Temple and Schur bounds for Ni₅ as a triangular bipyramid

All 5 sites are Ni²⁺ (s = 1). H = Σ J Sᵢ·Sⱼ over 9 bonds (model values, cm⁻¹):
J = 14 on 1–2
J = 12 on 2–3
J = 10 on 1–3, 1–4, 1–5, 2–4, 2–5, 3–4, 3–5
Bound E(S), the lowest energy of total spin S, and find the ground state's spin.

Bounds are rounded outwards (lower ones down, upper ones up), and the squared elements w and the terms of Schur's sum are rounded up. Errors and differences come from the printed numbers.

With S(…) summing spins, H is H₀ = 14 S₁·S₂ + 10 S(1,2)·S(4,5) + 10 S(1,2,4,5)·S₃ plus V = 2 S₂·S₃. If S(1,2), S(4,5) and S(1,2,4,5) have spins a, b and c, H₀ has Kambe's levels ε = 2 a(a+1) − 5 b(b+1) + 5 S(S+1) − 38. Also 2 S₂·S₃ ≥ −2×1×(1 + 1) = −4.

By Weyl, a sector's nth level is at least its nth ε − 4; ρ is this bound for n = 2. Its first Kambe state has ⟨H⟩ = η ≥ E, where each bond of V adds J × projection factors × the dot product of the groups it joins. V's squared elements w to other states follow from 6j symbols, and only nonzero ones are listed. Temple gives E ≥ η − Σw/(ρ − η) if η < ρ. The Schur complement gives E ≥ L if L < ρ and Σ w/(ε − 4 − L) ≤ η − L.

S = 0, 6 multiplets: (a, b, c) = (1, 2, 1) at ε = −64, (2, 2, 1) at −56, (0, 1, 1) at −48, (1, 1, 1) at −44, …
  η = −64 + 2×(−1/4)×(−2) = −63, and ρ = −60.
  To (2, 2, 1) at −56: w = 2²×3/4 = 3
  Temple: E ≥ −63 − 3/3 ≥ −64.000.
  Schur: L = −63.792 works, as 3/3.792 ≤ 0.79114 ≤ 0.792.

S = 1, 15 multiplets: (a, b, c) = (0, 2, 2) at ε = −58, (1, 2, 1) at −54, (1, 2, 2) at −54, (2, 2, 0) at −46, …
  η = −58 + 0 = −58, and ρ = −58.
  To (1, 2, 1) at −54: w = 2²×1/3 < 1.334
  To (1, 2, 2) at −54: w = 2²×1 = 4
  Temple fails, as η ≥ ρ.
  Schur: L = −60.31 works, as 1.334/2.31 + 4/2.31 ≤ 0.5775 + 1.7317 = 2.3092 ≤ 2.31.

Diagonalization certifies −63.46411 ≤ E(0) ≤ −63.46410. Errors from that upper end, relative to η − E ≈ −63 + 63.4641 = 0.4641, with Schur and Ritz keeping the lowest Kambe states exactly:
  Weyl: ≥ −68 (977%)
  Temple: ≥ −64.000 (115%)
  1 state: ≥ −63.792 (71%), ≤ −63 (100%)
  2 states: ≥ −63.46411 (<0.01%), ≤ −63.46410 (<0.01%)
With the true second level, about −56.53590, in place of ρ, Temple's formula would give −63 − 3/6.4641 ≈ −63.46410, an error of <0.01%.

For other spins Weyl gives E(2) ≥ −42 from (0, 2, 2), E(3) ≥ −12 from (0, 2, 2), E(4) ≥ 32 from (1, 2, 3), and no less for the rest. So S = 0 is lowest, by between −60.31 + 63.4641 = 3.1541 and −58 + 63.46411 = 5.46411 cm⁻¹.